Is OCP⁻ linear or bent?

Let ρ be the departure of the O–C–P angle of OCP⁻ from 180°, in radians, and model the bend as motion in a whole plane with radius ρ. In cm⁻¹,

H = −3.84∇² + V, V = 15670ρ² + 1060ρ⁴.

V was fitted to CCSD(T)/def2-TZVPPD energies along a relaxed scan to ρ = 0.8 (rms error 1 cm⁻¹), and K = 3.84 comes from the mass-weighted length of that path's inner part; the rounded numbers define H. Its levels E(n, ℓ) have n radial nodes and angular momentum ℓ. Bound γ = 1 − 4[E(0,1) − E(0,0)]/[E(1,0) − E(0,0)], which is −1 for a harmonic linear molecule and +1 for a rigidly bent one. All claims are about this model, not about experiment.

Bounds, including derived ones, are rounded outwards (lower ones down, upper ones up). Slacks come from the printed numbers.

V is lowest at 180°, with harmonic quantum 2√(3.84·15670) = 490.6. Put t = ρ². The uncertainty relation in sector ℓ is ⟨−∇²⟩⟨t⟩ ≥ (ℓ + 1)², so a line under V(t) gives a bound. V exceeds its tangent at t = b by 1060(t − b)². For ℓ = 0, b = 0.02 gives −0.424 + 2√(3.84·15712.4), so E(0,0) ≥ 490.84. For ℓ = 1, b = 0.03 gives −0.954 + 4√(3.84·15733.6), so E(0,1) ≥ 982.24. For ℓ = 2, b = 0.05 gives −2.650 + 6√(3.84·15776), so E(0,2) ≥ 1474.12.

From above, the radial function ρ^p exp(−kt) has ⟨tʲ⟩ = (p + 1)…(p + j)/(2k)ʲ and kinetic energy 2Kk(1 + ℓ²/p), or 2Kk at ℓ = 0. For ℓ = 0, p = 0 and k = 32 give kinetic energy 245.76000 and ⟨V⟩ = 244.84375 + 0.51758, so E(0,0) ≤ 491.1214. For ℓ = 1, p = 1 and k = 32 give kinetic energy 491.52000 and ⟨V⟩ = 489.68750 + 1.55273, so E(0,1) ≤ 982.7603. For ℓ = 2, p = 2 and k = 32.1 give kinetic energy 739.58400 and ⟨V⟩ = 732.24299 + 3.08615, so E(0,2) ≤ 1474.9132.

Barta's bound, the least local energy Hψ/ψ of a nodeless radial function, can follow the shape of V. The function exp(−40.01396t)(1 + 0.134t)^60 has local energy

(491.12 + 131.665t + 3.95192t² + 123.856t³ + 19.0334t⁴)/(1 + 0.134t)²,

which dips to 491.12003 at t = 0 and 491.11996 at t = 0.02. The table gives its minimum, checked by Sturm's theorem, and each bound's slack, which is its distance to the opposite bound in the last row of the final table, relative to the zero-point energy 491.1.

ℓ | Barta's function | bound | slack | slack of the tangent | slack from above
0 | exp(−40.01396t)(1 + 0.134t)^60 | 491.1199 | 0.00026% | 0.057% | 4.7×10⁻⁵%
1 | ρ exp(−33.1119t)(1 + 1.02t)^1.1 | 982.727 | 0.0065% | 0.11% | 0.00026%
2 | ρ² exp(−34.0991t)(1 + 0.523t)^4 | 1474.887 | 0.0051% | 0.16% | 0.00029%

E(1,0) has a node, so Barta's bound does not reach it. Write V = −5.80456 + 15826.88ρ² + 1060(ρ² − 0.074)², and replace the square of R = ρ² − 0.074 by RPR ≤ R², where P projects on N states of the oscillator in front, as Bazley and Fox do. That lowers every level and leaves a finite matrix. With Ritz values from above, in N + 1 states:

N | E(0,0) | E(0,1) | E(0,2) | E(1,0) | γ | time
1 | [490.86, 491.13] | [982.24, 982.76] | [1474.14, 1474.92] | [1473.6, 1475.5] | [−1.0028, −0.9950] | 10 ms
2 | [491.12117, 491.12118] | [982.75900, 982.75901] | [1474.9118, 1474.9119] | [1474.3, 1475.5] | [−1.0002, −0.9977] | 10 ms
3 | [491.12117, 491.12118] | [982.75900, 982.75901] | [1474.9118, 1474.9119] | [1475.4277, 1475.4278] | [−0.997906, −0.997905] | 10 ms

So in this model OCP⁻ is close to the linear limit. E(1,0) − E(0,2), which is zero for an oscillator, lies in [0.51580, 0.51600]; first order in 1060ρ⁴ gives 2·1060·3.84/15670 = 0.520.

Gaps and ratios use the printed bounds unless stated. Intermediate decimals and uncertified values are each rounded from full precision. The verdict uses the row N = 3.